Building the Kantorovich potential of four electrons on 8 sites of a square lattice

A finite lattice model has four electrons, at most one per site. The sites are A (0,0), B (2,0), C (0,1), D (1,1), E (2,1), F (0,2), G (1,2), H (2,2):

  A   B
  C D E
  F G H

The screened pair energy 100 exp(−r/2)/r is rounded to w = 61, 35, 18, 15, 9 at squared distances r² = 1, 2, 4, 5, 8. The mean occupations are ρ = A 0.4, B 0.9, C 0.9, D 0.5, E 0.5, F 0.3, G 0.3, H 0.2. A plan is a mixture of configurations (lists of occupied sites) with these means, and V is the least mean repulsion of any plan. No quantum state with these occupations has less.

The pair energies are
   B  C  D  E  F  G  H
A 18 61 35 15 18 15  9
B    15 35 61  9 15 18
C       61 18 61 35 15
D          61 35 61 35
E             15 35 61
F                61 18
G                   61

Given any potential u on the sites, call a configuration's repulsion minus its sum of u its net energy. If c is the lowest of the 70 net energies, averaging gives V ≥ c + Σ u_i ρ_i. Start from u = 0. The lowest configuration is ABFH, so V ≥ c = 18 + 18 + 9 + 9 + 18 + 18 = 90.

If every lowest configuration has at most k electrons in a set S, but ρ(S) > k, raising u on S by δ gains δ(ρ(S) − k), until a fuller configuration ties. Each step scans many sets for an S with a large gain. It lists the configurations that are lowest, then one that ties with them soonest and its present net energy. A site written twice counts double, and is raised by 2δ.
1. S = ABCDE has ρ = 3.2 but gets 2 from ABFH. ABCH has 3 there, at 136, so δ = 46. Now u = (46, 46, 46, 46, 46, 0, 0, 0), c = −2, V ≥ 145.2.
2. S = CDEFGH has ρ = 2.7 but gets 2 from ABCH, ABEF, ABFH. ACEG has 3 there, at 179 − 46 − 46 − 46 = 41, so δ = 43. Now u = (46, 46, 89, 89, 89, 43, 43, 43), c = −88, V ≥ 175.3.
3. S = ABCDFG has ρ = 3.3 but gets at most 3 from ABCH, ABEF, ABFH, ACEG, ACEH, ADEF, BCDH, BCEF, BCEG. ABDF has 4 there, at 150 − 46 − 46 − 89 − 43 = −74, so δ = 14. Now u = (60, 60, 103, 103, 89, 57, 57, 43), c = −130, V ≥ 179.5.
4. S = ABCDE has ρ = 3.2 but gets at most 3 from ABCH, ABDF, ABEF, ABFH, ACEG, ADEF, BCDH, BCEF, BCEG. ABCE has 4 there, at 188 − 60 − 60 − 103 − 89 = −124, so δ = 6. Now u = (66, 66, 109, 109, 95, 57, 57, 43), c = −148, V ≥ 180.7.
5. S = ABCCDDEFG has ρ = 5.2 but gets at most 5 from ABCE, ABCH, ABDF, ABEF, ACEG, ADEF, BCDH, BCEF, BCEG. ACDE has 6 there, at 251 − 66 − 109 − 109 − 95 = −128, so δ = 20. Now u = (86, 86, 149, 149, 115, 77, 77, 43), c = −248, V ≥ 184.7.
6. S = ABCCDFG has ρ = 4.2 but gets at most 4 from ABCE, ABDF, ACDE, ACEG, ADEF, BCDE, BCDH, BCEF, BCEG. ABCD has 5 there, at 225 − 86 − 86 − 149 − 149 = −245, so δ = 3. Now u = (89, 89, 155, 152, 115, 80, 80, 43), c = −260, V ≥ 185.3.

The lowest configurations can now be mixed into ρ, and such a plan attains the bound:
probability | configuration | repulsion | sum of u
0.2 | ABCE | 18 + 61 + 15 + 15 + 61 + 18 = 188 | 448
0.2 | BCDF | 15 + 35 + 9 + 61 + 61 + 35 = 216 | 476
0.2 | BCDH | 15 + 35 + 18 + 61 + 15 + 35 = 179 | 439
0.2 | BCEG | 15 + 61 + 15 + 18 + 35 + 35 = 179 | 439
0.1 | ABDF | 18 + 35 + 18 + 35 + 9 + 35 = 150 | 410
0.1 | ACEG | 61 + 15 + 15 + 18 + 35 + 35 = 179 | 439
Hence V = 0.2·188 + 0.2·216 + 0.2·179 + 0.2·179 + 0.1·150 + 0.1·179 = 185.3, which is 44.04 below the mean field, Σ_{i<j} w_ij ρ_i ρ_j = 229.34. Relative to that 44.04, the gap was 216% initially, 91% after step 1, 13% after step 3 and 1.4% after step 5.

Other starting points would have given:
trial potential | u, rounded | lowest | V ≥ | gap
the Hartree potential Σ_{j≠i} w_ij ρ_j | 108, 80, 109, 167, 135, 117, 130, 105 | ADEF | 111.4 | 168%
the Fermi–Amaldi potential, 3/4 of Σ_{j≠i} w_ij ρ_j | 81, 60, 82, 125, 101, 88, 97, 79 | ADFH | 121.5 | 145%
the potential of ρ less the one unit of charge nearest the site (its own first) | 71, 73, 103, 136, 104, 74, 87, 56 | ADEF | 160.3 | 57%